Enclosing the natural occupation numbers of the methylperoxy radical

The methylperoxy radical, CH₃O₂, has the SMILES CO[O], whose order numbers its heavy atoms. The conformer taken has these (x, y, z) in Å and their images under x → −x: C1 (0, 0.01, 0.44), O2 (0, 0.64, −0.87), O3 (0, −0.28, −1.82), H on C1 (0.90, −0.60, 0.55), H on C1 (0, 0.84, 1.16). Ĥ is the Coulomb Hamiltonian of 15 electrons (10 more are frozen) in 10 orbitals: 6a′² 7a′² 8a′² 1a″² 9a′² 2a″² 10a′² 3a″¹ of Hartree–Fock (ROHF) in cc-pVDZ, and the lowest 2 of the 5 virtual combinations closest to the STO-3G space. Its rounded integrals define a finite-basis problem, not the continuum one. Energies are in mEh, with totals counted from E(ROHF) = −189.211 Eh. The spin-averaged Fock levels are 6a′ −930 (38% on C1), 7a′ −688 (37% on O2), 8a′ −677 (38% on O3), 1a″ −672 (47% on O2), 9a′ −558 (36% on H), 2a″ −531 (39% on O2), 10a′ −476 (61% on O3), 3a″ −199 (88% on O3), 11a′ 438 (37% on O2) and 12a′ 509 (41% on C1). Percentages are uncertified weights of orbitals on atoms (all H together) and, below, of vectors in excitations i → a of the ROHF determinant (only the largest are listed).

ψ is the lowest of 1634 ²A″ states (in Cs), and n₁ ≥ … ≥ n₁₀ are the eigenvalues of its spin-summed one-electron density matrix. Given sharp floors L under its energy and β under the next level, bound them from the energies E and occupations of trial states φ: configuration interaction truncated by excitation rank. Bounds are rounded outwards. Widths are taken from the printed bounds; other table entries, intermediate steps and diagnostics use unrounded values.

As an exception, sums of occupations come from their rounded bounds. The margin (±) from Weyl's inequality is rounded up.

The second ²A″ level (64% 2a″ → 3a″), rounded down, is β = 197. A verified Cholesky factorization of Ĥ − β plus a rank-one term proves that only ψ lies below it (this step needs the whole matrix, and is not timed below). A converged Temple bound gives L ≈ −51.019. By Eckart, the angle between φ and ψ has sin²θ ≤ (E − L)/(β − L). Half of any orbital's occupation is a probability, sin²α, and no measurement separates two states by more than their angle, so α moves by at most θ. By min–max this holds for each n_k.

CISD lies 1.4630 above L, so θ ≤ arcsin √(1.4630/248.019) ≈ 0.07688. Its n₉ = 0.0356 has α = 0.1338, so ψ's lies between 2 sin²(0.1338 − θ) and 2 sin²(0.1338 + θ), in [0.006, 0.088]. Its n₇ = 1.9663 has α = 1.4407, so ψ's lies between 2 sin²(1.4407 − θ) and 2 sin²(1.4407 + θ), in [1.915, 1.995]. Weyl's inequality with the trace distance gives only n₉ = 0.0356 ± 0.154, which does not even prove it positive. The last column divides by the uncertified true n₉ = 0.0382.
φ | dimension | ms to find φ | E − L | θ ≤ | true θ (uncertified) | n₇ of φ | of ψ | n₉ of φ | of ψ | width/n₉
ROHF | 1 | <0.1 | 51.0 | 0.471 | 0.23 | 2 | [1.588, 2] | 0 | [0, 0.412] | 11
CIS | 23 | 0.3 | 50.8 | 0.470 | 0.23 | 1.9996 | [1.568, 2] | 0.0004 | [0, 0.432] | 11
CISD | 198 | 4 | 1.46 | 0.0769 | 0.028 | 1.9663 | [1.915, 1.995] | 0.0356 | [0.006, 0.088] | 2.1
CISDT | 736 | 64 | 0.756 | 0.0553 | 0.017 | 1.9652 | [1.930, 1.989] | 0.0370 | [0.013, 0.073] | 1.6
CISDTQ | 1394 | 320 | 0.0128 | 0.00718 | 0.0020 | 1.9642 | [1.9602, 1.9679] | 0.0381 | [0.0343, 0.0422] | 0.21

With CISDTQ's θ ≤ 0.00718:
occupation | φ's natural orbital | in φ | α | in ψ
n₁ | 54% 1a″ | 1.9997 | 1.5585 | [1.99924, 1.99995]
n₂ | 65% 9a′ | 1.9993 | 1.5525 | [1.9986, 1.9998]
n₃ | 89% 6a′ | 1.9989 | 1.5474 | [1.9981, 1.9995]
n₄ | 51% 10a′ | 1.9983 | 1.5418 | [1.9973, 1.9991]
n₅ | 48% 7a′ | 1.9848 | 1.4836 | [1.9822, 1.9873]
n₆ | 53% 2a″ | 1.9815 | 1.4746 | [1.9786, 1.9842]
n₇ | 68% 8a′ | 1.9642 | 1.4365 | [1.9602, 1.9679]
n₈ | 99% 3a″ | 1.0176 | 0.7942 | [1.003, 1.032]
n₉ | 70% 11a′ | 0.0381 | 0.1386 | [0.0343, 0.0422]
n₁₀ | 70% 12a′ | 0.0175 | 0.0936 | [0.0149, 0.0203]

The weak occupations, from n₉ on, add up to [0.049, 0.063], while 15 less the others gives [0.030, 0.083]. Between 0.02 and 1.98, a common rule for choosing active orbitals, lie n₇ to n₉, and n₆ and n₁₀ remain undecided. Lowering L by 0.1 would widen n₉ to [0.027, 0.051], by 1 to [0.011, 0.081] and by 10 to [0, 0.219].

Varying C1–O2 (moving its two sides rigidly), with new orbitals, CISDTQ gives:
C1–O2 | E − L | β − L | θ ≤ | n₇ of φ | of ψ | n₉ of φ | of ψ
1.30 Å | 0.00441 | 237 | 0.00432 | 1.9649 (8a′) | [1.9625, 1.9672] | 0.0383 (11a′) | [0.0359, 0.0407]
1.45 Å | 0.0128 | 248 | 0.00718 | 1.9642 (8a′) | [1.9602, 1.9679] | 0.0381 (11a′) | [0.0343, 0.0422]
1.70 Å | 0.0553 | 242 | 0.0152 | 1.9504 (10a′) | [1.940, 1.960] | 0.0545 (11a′) | [0.045, 0.065]
2.00 Å | 0.229 | 125 | 0.0429 | 1.8690 (10a′) | [1.823, 1.909] | 0.1537 (11a′) | [0.111, 0.203]
2.30 Å | 0.586 | 68 | 0.0928 | 1.7212 (10a′) | [1.581, 1.837] | 0.3187 (11a′) | [0.195, 0.466]